Six-state clock model on the Cairo pentagonal lattice, with J₁, J₂, J₃ and J₄

The infinite Cairo pentagonal lattice has sites (0,0), (4,4) of type A and (1,−3), (−3,−1), (3,1), (−1,3) of type B, repeated with periods (8,0) and (0,8), with metric R² = x² + y². Each site has an angle φ that is a multiple of 60°, and H = Σ 2J cos(φᵢ − φⱼ), counting each pair once, with couplings labelled by symmetry class.

class | R² | example | pairs per site
1 | 8 | (5,−1) to (3,1), B–B | 1/3
2 | 10 | (0,0) to (3,1), A–B | 4/3
3 | 20 | (3,1) to (−1,3), B–B | 4/3
4 | 26 | (0,0) to (1,5), A–B | 4/3

Bound the ground-state energy per site, E₀, for (J₁, J₂, J₃, J₄) = (20, 3, −5, 1), (−20, 5, 6, 5), (−3, 1, 1, −1) and (−20, 2, 7, 1).

With spatial averages C = ⟨2cos(φᵢ − φⱼ)⟩, the energy per site is E = (1/3)J₁C₁ + (4/3)J₂C₂ + (4/3)J₃C₃ + (4/3)J₄C₄. An inequality that holds in every state of a small cluster can be averaged over all the cluster's symmetry images. That makes it a linear constraint on these moments in any configuration, periodic or not. Below, a, b, c, … are the values on a cluster's sites, in order, and brackets give the classes of their pairs. Each step adds a constraint that the last optimum violates, and minimizes E again. The steps were picked from a wider search, with the final certificate known.

For (20, 3, −5, 1), E = (20/3)C₁ + 4C₂ − (20/3)C₃ + (4/3)C₄. Term by term, E ≥ −112/3 at the moments (C₁, C₂, C₃, C₄) = (−2, −2, 2, −2).
On the triangle a (3,1), b (−1,3), c (1,5) [bc in class 1; ab, ac in 3], with [ab] for 2cos(a − b), −[ab] − [ac] + 2[bc] ≥ −4 in all 6³ states, so L₁ = 2 + C₁ − C₃ ≥ 0. It was −2 at the last optimum; now linear programming gives E ≥ −24 at (−2, −2, 0, −2).
On the triangle a (5,−1), b (0,0), c (3,1) [ac in 1; bc in 2; ab in 4], [ab] + [ac] + 2[bc] ≥ −4 in all 6³ states, so L₂ = 4 + C₁ + 2C₂ + C₄ ≥ 0. It was −4; now E ≥ −64/3 at (0, −2, 2, 0).
On the sites of L₁, −3[ab] − 3[ac] + 2[bc] ≥ −8 in all 6³ states, so L₃ = 4 + C₁ − 3C₃ ≥ 0. It was −2; now E ≥ −20 at (−1, −2, 1, 1).
On (0,0), (3,1), (1,5) [ab in 2; bc in 3; ac in 4], 2[ab] − [ac] − [bc] ≥ −4 in all 6³ states, so L₄ = 4 + 2C₂ − C₃ − C₄ ≥ 0. It was −2; now E ≥ −58/3 at (−1, −3/2, 1, 0).
The certificate is E + 58/3 = (13/3)L₁ + (5/3)L₂ + (2/3)L₃ + (1/3)L₄, in which no term is negative. From above, a search of periodic cells suggests φ = 300° where y ≡ 0, 9, 15 mod 24; φ = 240° for 4, 13, 19; φ = 180° for 8, 17, 23; φ = 120° for 3, 12, 21; φ = 60° for 1, 7, 16; otherwise φ = 0° (18-site cell). Per cell 2cos(φᵢ − φⱼ) sums to −6 over 6, −36 over 24, 24 over 24 and 0 over 24 pairs, which matches the optimum, so E₀ = −58/3.
Relative to the ordering energy (a uniformly random configuration’s energy minus this one’s), 58/3, the gap went 93%, 24%, 10%, 3.4%, 0, and dropping one constraint reopens it to 15% (L₁), 24% (L₂), 6.9% (L₃) or 3.4% (L₄). For general couplings the multipliers are (3J₁ − 2J₂ + 4J₃ − 8J₄)/6 on L₁, (J₂ + 2J₄)/3 on L₂, (4J₄ − J₁ − 4J₃)/6 on L₃ and (J₂ − 2J₄)/3 on L₄. Varying J₃ alone, the proof holds for −23/2 ≤ J₃ ≤ −4. Below −23/2 the structure is beaten by φ = 60° on type A and φ = 240° on type B, with moments (2, −2, 2, −2).

For (−20, 5, 6, 5), E = −(20/3)C₁ + (20/3)C₂ + 8C₃ + (20/3)C₄. With L₁ to L₄, E ≥ −56 at (2, −2, −2, −2).
On the sites of L₄, [ab] + [ac] + 2[bc] ≥ −4 in all 6³ states, so L₅ = 4 + C₂ + 2C₃ + C₄ ≥ 0. It was −4; now E ≥ −40 at (2, −2, 0, −2).
On the sites of L₄, [ab] + 2[ac] + [bc] ≥ −4 in all 6³ states, so L₆ = 4 + C₂ + C₃ + 2C₄ ≥ 0. It was −2; now E ≥ −328/9 at (2, −2, −2/3, −2/3).
On (0,0), (3,1), (−1,3) [ab, ac in 2; bc in 3], [ab] + [ac] + 2[bc] ≥ −4 in all 6³ states, so L₇ = 2 + C₂ + C₃ ≥ 0. It was −2/3; now E ≥ −104/3 at (2, −1, −1, −1).
The certificate is E + 104/3 = (4/3)L₅ + (8/3)L₆ + (8/3)L₇ + (20/3)(2 − C₁). Take φ = 240° where x ≡ 1, 7 mod 8; φ = 120° for 3, 5; otherwise φ = 0° (6-site cell). Per cell 2cos(φᵢ − φⱼ) sums to 4 over 2, −8 over 8, −8 over 8 and −8 over 8 pairs, which matches the optimum, so E₀ = −104/3.
Relative to the ordering energy, 104/3, the gap went 62%, 15%, 5.1%, 0, and dropping one constraint reopens it to 3.8% (L₅), 15% (L₆) or 5.1% (L₇). As C₄ = −1 + (1/2)L₆ − (1/2)L₇, any configuration within ε of E₀ has −1 − (3/16)ε ≤ C₄ ≤ −1 + (3/16)ε.

For (−3, 1, 1, −1), E = −C₁ + (4/3)C₂ + (4/3)C₃ − (4/3)C₄. With L₁ to L₇, E ≥ −22/3 at (2, −4/3, −2/3, 2).
On the sites of L₂, −2[ab] − [ac] + [bc] ≥ −4 in all 6³ states, so L₈ = 4 − C₁ + C₂ − 2C₄ ≥ 0. It was −10/3; now E ≥ −6 at (2, 0, −2, 1).
On the sites of L₂, −[ab] − 2[ac] + [bc] ≥ −4 in all 6³ states, so L₉ = 4 − 2C₁ + C₂ − C₄ ≥ 0. It was −1; now E ≥ −52/9 at (4/3, 0, −2, 4/3).
On the sites of L₄, −[ab] − [ac] + 2[bc] ≥ −4 in all 6³ states, so L₁₀ = 4 − C₂ + 2C₃ − C₄ ≥ 0. It was −4/3; now E ≥ −82/15 at (6/5, −2/5, −8/5, 6/5).
On a (5,−1), b (0,0), c (3,1), d (1,5) [ac in 1; bc in 2; cd in 3; ab, bd in 4], −3[ab] − 3[ac] + [bc] − [bd] + [cd] ≥ −10 in all 6⁴ states, so L₁₁ = 10 − 3C₁ + C₂ + C₃ − 4C₄ ≥ 0. It was −2/5; now E ≥ −16/3 at (4/3, −1/3, −5/3, 1).
On a (5,−1), b (0,0), c (−1,3), d (4,4), e (1,5), add these lines, whose means follow the arrows:
  −4[ce] → −4C₁
  2([bc] + [de]) → 4C₂
  −([ab] + [ad]) − 2([be] + [cd]) → −6C₄
Over 6⁵ states the least sum is −12, so L₁₂ = 6 − 2C₁ + 2C₂ − 3C₄ ≥ 0. It was −1/3; now E ≥ −110/21 at (10/7, −2/7, −12/7, 6/7).
On a cluster of 6 sites, optimized weights (not listed), checked on all 6⁶ states, give L₁₃ = 14 − 5C₁ + 6C₂ − 7C₄ ≥ 0. It was −6/7; now E ≥ −262/51 at (26/17, −4/17, −30/17, 12/17).
The certificate is E + 262/51 = (37/51)L₇ + (7/34)L₉ + (31/102)L₁₀ + (2/17)L₁₃. Take φ = 300° where x − y ≡ 0 mod 16; φ = 240° for 6, 10; φ = 180° for 2, 14; φ = 120° for 8; otherwise φ = 0° (12-site cell). Per cell 2cos(φᵢ − φⱼ) sums to 6 over 4, −8 over 16, −24 over 16 and 8 over 16 pairs, and the moments are (3/2, −1/2, −3/2, 1/2), so −262/51 ≤ E₀ ≤ −29/6. The gap, (31/102)·1 = 31/102, comes from L₁₀ = 1. The search did not close it.
Relative to the ordering energy, 29/6, the gap went 52%, 24%, 20%, 13%, 10%, 8.4%, 6.3%, and dropping one constraint widens it to 16% (L₇), 8.8% (L₉), 10% (L₁₀) or 8.4% (L₁₃). The simpler choice of φ = 300° where x ≡ 1, 7 mod 8; φ = 240° for 0, 4; otherwise φ = 120° (6-site cell) has moments (2, 0, −2, 0), so the certificate's nonzero term is L₁₃ = 4, and it lies (2/17)·4 = 8/17 above the lower bound.

For (−20, 2, 7, 1), E = −(20/3)C₁ + (8/3)C₂ + (28/3)C₃ + (4/3)C₄. With L₁ to L₁₃, E ≥ −32 at (2, 0, −2, 0).
The certificate is E + 32 = (4/3)L₅ + (4/3)L₇ + (20/3)(2 − C₁) + (16/3)(2 + C₃). Take φ = 300° where x ≡ 1, 7 mod 8; φ = 240° for 0, 4; otherwise φ = 120° (6-site cell). Per cell 2cos(φᵢ − φⱼ) sums to 4 over 2, 0 over 8, −16 over 8 and 0 over 8 pairs, which matches the optimum, so E₀ = −32.
Relative to the ordering energy, 32, dropping one constraint reopens the gap to 4.2% (L₅). Dropping just L₇ costs nothing. In this structure (0,0) and (4,4) and their periodic copies can each change at no cost, and no two share a term, so the residual entropy is at least (1/3) ln 6 per site.

The searches whose results were kept took 0.2 s.